Magnetization steps of spins 1 on a polyhedron of 16 triangles and 4 quadrilaterals

All 14 sites have spin s = 1. H = Σ J Sᵢ·Sⱼ over 32 bonds:
J = 1 on the path 1–2–…–14, 1–3, 1–4, 2–4, 2–7, 2–12, 3–6, 3–11, 4–6, 4–7, 5–7, 6–10, 8–10, 8–12, 8–14, 9–14, 10–14, 11–13, 11–14, 12–14
Bound the lowest energy E(S) of each total spin. With M the total Sᶻ, which M are provably the ground state's in H − hM?

Bounds on E(S) are rounded outwards (lower ones down, upper ones up). Gaps, steps and percentages come from the printed numbers.

The polarized state has E(14) = 32×1 = 32. A magnon Σ uᵢS⁻ᵢ lowers this by ε if εuᵢ = Σⱼ J sⱼ(uᵢ − uⱼ). Here Σⱼ J sⱼ is 3 on {1,5,9,13}, 5 on {2,3,6,7,8,10,11,12} and 6 on {4,14}, which leads to ε(ε − 2)(ε − 4)²(ε − 5)(ε − 6)²(ε − 7)(ε − 8)(ε² − 9ε + 16)(ε³ − 13ε² + 46ε − 32) = 0. The largest ε is 8. With each spin split into 2s spins 1/2, magnons are bosons whose hard cores and SᶻSᶻ repulsion (J > 0) only raise the energy, so E(14 − k) ≥ 32 − 8k, and ε is the saturation field. A mode with this ε has u = 1 on {2,6,8,11} and −1 on {3,7,10,12}, and 0 elsewhere.

For S = 3, split H − 2M into solvable pieces, whose minima add up to a lower bound. S(A) sums the spins on the sites A, and a ⊗ b → c gives the sizes of two spins and of their sum. M′ is a piece's own M:
  0.5 S(1,2,3,4)² − M′ is least at spin 0: 0.5×0 − 1×0 = 0; likewise S(4,5,6,7)², S(8,9,10,14)² and S(11,12,13,14)²
  S(2,8)·S(7,12) − M′ is least at 2 ⊗ 2 → 0: −6 − 1×0 = −6; likewise S(3,10)·S(6,11)
The pieces' fields total 1 on 1, 5, 9, 13; 2×1 = 2 on 2, 3, 4, 6, 7, 8, 10, 11, 12, 14. The field missing on single spins costs at most 4×1×1 = 4. Subtract the squares' s(s+1) terms, 16. The sum is −2×6 − 4 − 16 = −32, so at M = S, E(S) ≥ −32 + 2S.

A moment bound minimizes ⟨H⟩ requiring only ⟨O†O⟩ ≥ 0 for spin polynomials O of a given degree, and that S² acts as S(S+1) in the moments used. From degree 2 it also uses two facts about a sector's lowest state: ⟨[H, Sᵢ·Sⱼ×Sₖ]⟩ = 0, and ⟨[O, [H, O]]⟩ ≥ 0 for O = Σ c Sᵢ·Sⱼ. At S = 3 the sizes are 19 (<0.1 s) and 623 (1 s) moments. Certified bounds on E(S), with the pieces retuned for each S:
S | multiplets | magnons ≥ | pieces ≥ | degree 1 ≥ | degree 2 ≥ | trial ≤
13 | 13 | 24.000 | 24.000 | 7.291 | 23.817 | 24.000
12 | 91 | 16.000 | 16.000 | 0.666 | 16.379 | 16.657
11 | 441 | 8.000 | 8.000 | −5.395 | 9.665 | 10.023
10 | 1638 | 0.000 | 2.000 | −10.888 | 3.644 | 4.100
9 | 4914 | −8.000 | −4.000 | −15.807 | −1.752 | −1.157
8 | 12,285 | −16.000 | −10.000 | −20.143 | −6.560 | −5.922
7 | 26,091 | −24.000 | −14.000 | −23.887 | −10.789 | −10.154
6 | 47,619 | −32.000 | −18.000 | −26.998 | −14.424 | −13.882
5 | 75,075 | −40.000 | −22.000 | −29.369 | −17.442 | −16.953
4 | 102,102 | −48.000 | −24.000 | −30.987 | −19.799 | −19.332
3 | 118,482 | −56.000 | −26.000 | −31.849 | −21.463 | −21.022
2 | 113,841 | −64.000 | −28.000 | −32.001 | −22.433 | −22.070
1 | 83,097 | −72.000 | −28.000 | −32.001 | −22.688 | −22.130
0 | 30,537 | −80.000 | −28.000 | −32.001 | −22.725 | −22.215

Relative to the spectrum's width, about 32 + 22.215 = 54.215, the worst gaps to the trial energies are 107% for magnons (at S = 0), 11% for pieces (at S = 2), 31% for degree 1 (at S = 13) and 1.2% for degree 2 (at S = 8).

M = S is lowest wherever its trial energy − hS is below the lower bound − hS′ of every other spin S′. That proves these steps below saturation:
  M = 12 between h = 16.657 − 9.665 = 6.992 and 24 − 16.657 = 7.343
  M = 13 between h = 24 − 16.379 = 7.621 and 32 − 24 = 8
The widest of these, at 13/14 of the full M, spans 4.7% of the saturation field. The table leaves M = 0, 1, 2, 3, 4, 5, 6, 7, 8, 9, 10 and 11 undecided.